Consistent marginals for the spin-1 Ising chain with single-ion anisotropy, a field along z and a Dzyaloshinskii–Moriya term

Each site n ∈ ℤ has a spin Sₙ of length 1 (ħ = 1), and

H = Σₙ [SˣₙSˣₙ₊₁ + 0.25 [(Sᶻₙ)² + SᶻₙSˣₙ₊₁ − SˣₙSᶻₙ₊₁] − Sᶻₙ].

Bound the ground-state energy per site, e, by requiring a cluster's density matrix to look translation invariant.

Gaps and percentages come from the printed, rounded numbers, unless stated otherwise.

On S₁S₂, sharing each term equally among its copies gives

K = Sˣ₁Sˣ₂ + (1/8) [(Sᶻ₁)² + (Sᶻ₂)²] − (1/2) (Sᶻ₁ + Sᶻ₂) + (1/4) (Sᶻ₁Sˣ₂ − Sˣ₁Sᶻ₂),

whose translates add up to H. The lowest of the 9 levels of K is −1.3168. So e ≥ −1.317 (bounds are verified and rounded outwards). Averaged over translations, the true state has the same reduced density matrix (marginal) on S₁ and S₂, and minimizing ⟨K⟩ under that condition raises the bound to −1.129. To see what matters, each row below requires one more operator to have the same mean on all its copies in the cluster. Each was picked for its gain and simplicity, from up to 13 tried at that step. Any last rows that gained almost nothing are left out.

operator | copies' means in the previous optimal density matrix | e ≥ | part of the full gain so far
Sˣₙ | 0.83, −0.83 | −1.156 | 86%

The multipliers of these conditions add terms that cancel between translates. Rounded, they give the certificate

K′ = Sˣ₁Sˣ₂ + 0.125 (Sᶻ₁)² + 0.125 (Sᶻ₂)² − 0.5 Sᶻ₁ − 0.5 Sᶻ₂ + 0.25 (Sᶻ₁Sˣ₂ − Sˣ₁Sᶻ₂) + 0.1 Sˣ₁ − 0.1 Sˣ₂.

The lowest of the 9 levels of K′ is −1.1578. So e ≥ −1.158. The last row's −1.156 uses the multipliers before rounding, and the full −1.129 uses all the conditions, in separate certificates.

On S₁S₂S₃, equal shares give −1.1317, and equal marginals on S₁S₂ and S₂S₃ give −1.1091.

operator | copies' means in the previous optimal density matrix | e ≥ | part of the full gain so far | lost if only this row is dropped (from unrounded values)
Sᶻₙ | 0.54, 0.37, 0.54 | −1.1175 | 63% | 14%
Sˣₙ | −0.05, 0.00, 0.05 | −1.1128 | 84% | 25%
(Sˣₙ)² | 0.876, 0.869, 0.876 | −1.1124 | 85% | 6%
(Sᶻₙ)² | 0.611, 0.623, 0.611 | −1.1114 | 90% | 4%

Rounded, the multipliers of these conditions give

K″ = 0.5 Sˣ₁Sˣ₂ + 0.5 Sˣ₂Sˣ₃ + 0.005 (Sᶻ₁)² + 0.24 (Sᶻ₂)² + 0.005 (Sᶻ₃)² − 0.105 Sᶻ₁ − 0.79 Sᶻ₂ − 0.105 Sᶻ₃ + 0.125 (Sᶻ₁Sˣ₂ − Sˣ₁Sᶻ₂) + 0.125 (Sᶻ₂Sˣ₃ − Sˣ₂Sᶻ₃) − 0.11 Sˣ₁ + 0.11 Sˣ₃ + 0.225 (Sˣ₁)² − 0.45 (Sˣ₂)² + 0.225 (Sˣ₃)².

The lowest of the 27 levels of K″ is −1.1124. So e ≥ −1.1124. The last row's −1.1114 uses the multipliers before rounding, and the full −1.1091 uses all the conditions, in separate certificates.

Matrix-product states of bond dimension χ give e ≤ −1.10489 (χ = 2) and −1.10493 (χ = 4 to 32). The best product state found has −1.09968, so the correlation energy is about 0.00525. The table's three lower bounds impose no condition, equal means for the terms of H, and equal marginals. The gap from the third to −1.10493 is given relative to the correlation energy.

cluster | states | no condition | terms of H | marginals | gap | time
S₁S₂ | 9 | −1.317 | −1.317 | −1.129 | 458% | 0.01 s
S₁S₂S₃ | 27 | −1.1317 | −1.1175 | −1.1091 | 79% | 0.02 s
S₁…S₄ | 81 | −1.204 | −1.1114 | −1.10585 | 18% | 0.09 s

Hence −1.10585 ≤ e ≤ −1.10493. The lower bound comes from the marginals on S₁…S₄, by a separate certificate that is not printed. On S₁…S₄, operators outside H close 86% of the gap left at −1.1114.

uncertified mean (a selection) | optimum on 2 spins | on 4 | trial state
SˣₙSˣₙ₊₁ | −0.739 | −0.784 | −0.790
(Sᶻₙ)² | 0.672 | 0.597 | 0.589
Sᶻₙ | 0.557 | 0.467 | 0.457
SᶻₙSˣₙ₊₁ − SˣₙSᶻₙ₊₁ | 0.000 | −0.017 | −0.020

The optimum has entropy under 0.01 bits on S₁S₂ but 0.94 on S₁, a drop that no translation-invariant state can have. On S₁…S₄ the drop is 0.99 bits.

With coefficient g on O = SᶻₙSˣₙ₊₁ − SˣₙSᶻₙ₊₁, equal marginals within S₁…S₄ and freshly optimized trial states with χ ≤ 16 give:

g | e ≥ | e ≤ | product state | gap | ⟨O⟩ at the optimum | in the trial state
0.125 | −1.1043 | −1.1030 | −1.0997 | 39% | −0.008 | −0.010
0.25 | −1.10585 | −1.10493 | −1.09968 | 18% | −0.017 | −0.020
0.375 | −1.10867 | −1.10818 | −1.09968 | 5.8% | −0.028 | −0.032
0.5 | −1.11348 | −1.11311 | −1.09968 | 2.8% | −0.053 | −0.047
0.75 | −1.1335 | −1.1305 | −1.0997 | 9.7% | −0.114 | −0.100